Spin-3/2 Ising model on the kagome lattice, with J₁, J₂ and D

The infinite kagome lattice consists of the integer points (x, y) with x and y not both even, with metric R² = x² + xy + y². Each site has a doubled spin S = ±1 or ±3, and H = Σ J SᵢSⱼ + Σ D Sᵢ², counting each pair once, with couplings labelled by symmetry class.

class | R² | example | pairs per site
1 | 1 | (1,0) to (0,1) | 2
2 | 3 | (−1,0) to (0,1) | 2

Bound the ground-state energy per site, E₀, for (J₁, J₂, D) = (−5, 3, 1), (3, −1, 3), (3, 1, −1), (5, 1, 6), (3, −1, 1) and (−3, 1, −1).

With spatial averages Q = ⟨S²⟩ and C = ⟨SᵢSⱼ⟩, the energy per site is E = 2J₁C₁ + 2J₂C₂ + DQ. An inequality that holds in every state of a small cluster can be averaged over all the cluster's symmetry images. That makes it a linear constraint on these moments in any configuration, periodic or not. Below, a, b, c, … are the values on a cluster's sites, in order, and brackets give the classes of their pairs. Each step adds a constraint that the last optimum violates, and minimizes E again. The steps were picked from a wider search, with the final certificate known.

For (−5, 3, 1), E = Q − 10C₁ + 6C₂. Term by term, E ≥ −143 at the moments (Q, C₁, C₂) = (1, 9, −9).
On the pair a (1,0), b (0,1) [in class 1], ⟨(a−b)²⟩ = 2Q − 2C₁, so L₁ = Q − C₁ ≥ 0. It was −8 at the last optimum; now linear programming gives E ≥ −135 at (9, 9, −9).
On the triangle a (1,0), b (−1,1), c (0,1) [ac, bc in class 1; ab in 2], ⟨(a+b−c)²⟩ = 3Q − 4C₁ + 2C₂ ≥ 1, as the sum is odd, so L₂ = −1 + 3Q − 4C₁ + 2C₂ ≥ 0. It was −28; now E ≥ −65 at (9, 2, −9).
On (1,−1), (−1,0), (0,1) [all pairs in class 2], (a+b+c)² ≥ 1 gives L₃ = −1 + 3Q + 6C₂ ≥ 0. It was −28; now E ≥ −181/3 at (9, 13/3, −13/3).
On the sites of L₂, ab − ac − bc ≥ −9 in all 4³ states, so L₄ = 9 − 2C₁ + C₂ ≥ 0. It was −4; now E ≥ −125/3 at (19/3, 3, −3).
The certificate is E + 125/3 = (1/6)L₂ + (1/6)L₃ + (14/3)L₄, in which no term is negative. From above, a search of periodic cells suggests S = −3 where y ≡ 1 mod 4; S = +3 for 3; otherwise S = +1 (6-site cell). Per cell SᵢSⱼ sums to 36 over 12 and −36 over 12 pairs, which matches the optimum, so E₀ = −125/3.
Relative to the ordering energy (a uniformly random configuration’s energy minus this one’s), 5 + 125/3 = 140/3, the gap went 217%, 200%, 50%, 40%, 0, and dropping one constraint reopens it to 2.9% (L₂), 13% (L₃) or 40% (L₄). In this structure (1,0) and (1,2) and their periodic copies can each change at no cost, and no two share a term, so the residual entropy is at least (1/3) ln 2 per site.

For (3, −1, 3), E = 3Q + 6C₁ − 2C₂. With L₁ to L₄, E ≥ −69 at (1, −9, 9).
On the sites of L₁, ⟨(a+b)²⟩ = 2Q + 2C₁, so L₅ = Q + C₁ ≥ 0. It was −8; now E ≥ −45 at (9, −9, 9).
On (1,0), (0,1), (1,1) [all pairs in class 1], (a+b+c)² ≥ 1 gives L₆ = −1 + 3Q + 6C₁ ≥ 0. It was −28; now E ≥ −17 at (1, −1/3, 9).
On (−1,0), (0,1) [in class 2], ⟨(b−a)²⟩ = 2Q − 2C₂, so L₇ = Q − C₂ ≥ 0. It was −8, but (9, −13/3, 9) still reaches −17.
On the sites of L₆, ab + ac + bc ≥ −9 in all 4³ states, so L₈ = 3 + C₁ ≥ 0. It was −4/3; now E ≥ −35/3 at (19/3, −3, 19/3).
The certificate is E + 35/3 = (1/3)L₆ + 2L₇ + 4L₈. Take S = −3 where x − y ≡ 0 mod 3; S = +3 for 2; otherwise S = +1 (9-site √3×√3 cell). Per cell SᵢSⱼ sums to −54 over 18 and 114 over 18 pairs, which matches the optimum, so E₀ = −35/3.
Relative to the ordering energy, 15 + 35/3 = 80/3, the gap went 215%, 125%, 20%, 20%, 0, and dropping one constraint reopens it to 13% (L₆), 20% (L₇) or 20% (L₈). For general couplings the multipliers are (2J₂ + D)/3 on L₆, −2J₂ on L₇ and 2J₁ − 4J₂ − 2D on L₈. Varying D alone, the proof holds for 2 ≤ D ≤ 5. Below 2 the structure is beaten by S = −3 where x − y ≡ 0 mod 3; otherwise S = +3 (9-site √3×√3 cell), with moments (9, −3, 9).

For (3, 1, −1), E = −Q + 6C₁ + 2C₂. With L₁ to L₈, E ≥ −107/3 at (9, −3, −13/3).
On the sites of L₃, ab + ac + bc ≥ −9 in all 4³ states, so L₉ = 3 + C₂ ≥ 0. It was −4/3; now E ≥ −33 at (9, −3, −3).
The certificate is E + 33 = 6L₈ + 2L₉ + (9 − Q). Take S = +3 where y ≡ 0 mod 2; otherwise S = −3 (3-site cell). Per cell SᵢSⱼ sums to −18 over 6 and −18 over 6 pairs, which matches the optimum, so E₀ = −33.
Relative to the ordering energy, −5 + 33 = 28, the gap went 9.5%, 0, and dropping one constraint reopens it to 29% (L₈) or 9.5% (L₉). In this structure (0,1) and its periodic copies can each change at no cost, and no two share a term, so the residual entropy is at least (1/3) ln 2 per site.

For (5, 1, 6), E = 6Q + 10C₁ + 2C₂. With L₁ to L₉, E ≥ 2 at (1, −1/3, −1/3).
The certificate is E − 2 = (1/3)L₃ + (5/3)L₆. Take S = −3 at (1,1); S = +3 at (1,0); otherwise S = +1, with periods (2,0), (0,2) (3-site cell). Per cell SᵢSⱼ sums to −18 over 6 and −18 over 6 pairs, and the moments are (19/3, −3, −3), so E₀ = 2.
Relative to the ordering energy, 30 − 2 = 28, dropping one constraint reopens the gap to 17% (L₃) or 60% (L₆). In this structure (0,1) and its periodic copies can each change at no cost, and no two share a term, so the residual entropy is at least (1/3) ln 2 per site.

For (3, −1, 1), E = Q + 6C₁ − 2C₂. With L₁ to L₉, E ≥ −27 at (9, −3, 9).
The certificate is E + 27 = L₇ + 6L₈ + (9 − C₂). Take S = −3 where x − y ≡ 0 mod 3; otherwise S = +3 (9-site √3×√3 cell). Per cell SᵢSⱼ sums to −54 over 18 and 162 over 18 pairs, which matches the optimum, so E₀ = −27.
Relative to the ordering energy, 5 + 27 = 32, dropping one constraint reopens the gap to 8.3% (L₇) or 25% (L₈). As Q = 9 + L₇ − (9 − C₂), and Q ≤ 9 always, any configuration within ε of E₀ has 9 − ε ≤ Q ≤ 9.

For (−3, 1, −1), E = −Q − 6C₁ + 2C₂. With L₁ to L₉, E ≥ −45 at (9, 9, 9).
The certificate is E + 45 = 2L₄ + (9 − Q) + 2(9 − C₁). Take S = −3 everywhere. Per cell SᵢSⱼ sums to 54 over 6 and 54 over 6 pairs, which matches the optimum, so E₀ = −45.
Relative to the ordering energy, −5 + 45 = 40, dropping one constraint reopens the gap to 20% (L₄). For general couplings the multipliers are 2J₂ on L₄, −D on (9 − Q) and −2J₁ − 4J₂ on (9 − C₁). Varying J₂ alone, the proof holds for 0 ≤ J₂ ≤ 3/2.

The searches whose results were kept took 0.2 s.